Squares of differential operators for a position-dependent mass

(a) On the line, with p = −i d/dx, let H = 6px²p + p² + x⁴ − 4x². Enclose E₀, the infimum of ⟨H⟩.
(b) As in (a), with H = 6px²p + p² + x⁴ − 6x².

Bounds are rounded outwards (lower ones down, upper ones up). Gaps and percentages come from the rounded numbers as printed.

(a) H is real, so take ψ real. Products are reduced by parts: ∫fψψ′ = −½∫f′ψ².

The squares
  ‖x²ψ − (33/16)ψ‖² = ⟨x⁴ − (33/8)x² + 1089/256⟩
  6‖xψ′‖² = ⟨6px²p⟩
  ‖ψ′ + (9/32)xψ‖² = ⟨p² + (81/1024)x² − 9/32⟩
  (47/1024)‖xψ‖² = ⟨(47/1024)x²⟩
add up to ⟨H + 1017/256⟩, so E₀ ≥ −1017/256 > −3.98.

Mixing xψ′ into the squares does better:
  ‖x²ψ + (12/5)xψ′ + (4/5)ψ‖² = ⟨(144/25)px²p + x⁴ − (28/5)x² − 32/25⟩
  (6/25)‖xψ′ + (1/3)ψ‖² = ⟨(6/25)px²p − 4/75⟩
  ‖ψ′ + (6/5)xψ‖² = ⟨p² + (36/25)x² − 6/5⟩
  (4/25)‖xψ‖² = ⟨(4/25)x²⟩
These add up to ⟨H − 38/15⟩, so E₀ ≥ 38/15 > 2.53.

The state e^(−x²/3) has ⟨px²p⟩ = 3/4, ⟨p²⟩ = 1/3, ⟨x⁴⟩ = 27/16 and ⟨x²⟩ = 3/4, so E₀ ≤ 9/2 + 1/3 + 27/16 − 3 = 169/48 < 3.53.

So 2.53 ≤ E₀ ≤ 3.53, a gap of 24% of the height above the least value of H's Weyl symbol (4.10). Numerically (uncertified) E₀ ≈ 3.103. On the same scale the lower bounds −3.98 and 2.53 miss it by 173% and 14%, and the upper by 10%.

(b) The squares
  ‖x²ψ − 3ψ‖² = ⟨x⁴ − 6x² + 9⟩
  6‖xψ′‖² = ⟨6px²p⟩
  ‖ψ′‖² = ⟨p²⟩
add up to ⟨H + 9⟩, so E₀ ≥ −9.

Mixing xψ′ into the squares does better:
  ‖x²ψ + (12/5)xψ′ + (2/5)ψ‖² = ⟨(144/25)px²p + x⁴ − (32/5)x² − 4/5⟩
  (6/25)‖xψ′ + (1/6)ψ‖² = ⟨(6/25)px²p − 1/30⟩
  ‖ψ′ + (3/5)xψ‖² = ⟨p² + (9/25)x² − 3/5⟩
  (1/25)‖xψ‖² = ⟨(1/25)x²⟩
These add up to ⟨H − 43/30⟩, so E₀ ≥ 43/30 > 1.43.

The state e^(−x²/4) has ⟨px²p⟩ = 3/4, ⟨p²⟩ = 1/4, ⟨x⁴⟩ = 3 and ⟨x²⟩ = 1, so E₀ ≤ 9/2 + 1/4 + 3 − 6 = 7/4 = 1.75.

So 1.43 ≤ E₀ ≤ 1.75, a gap of 4.2% of the height above the least value of H's Weyl symbol (7.65). Numerically (uncertified) E₀ ≈ 1.654. On the same scale the lower bounds −9.00 and 1.43 miss it by 139% and 2.9%, and the upper by 1.3%.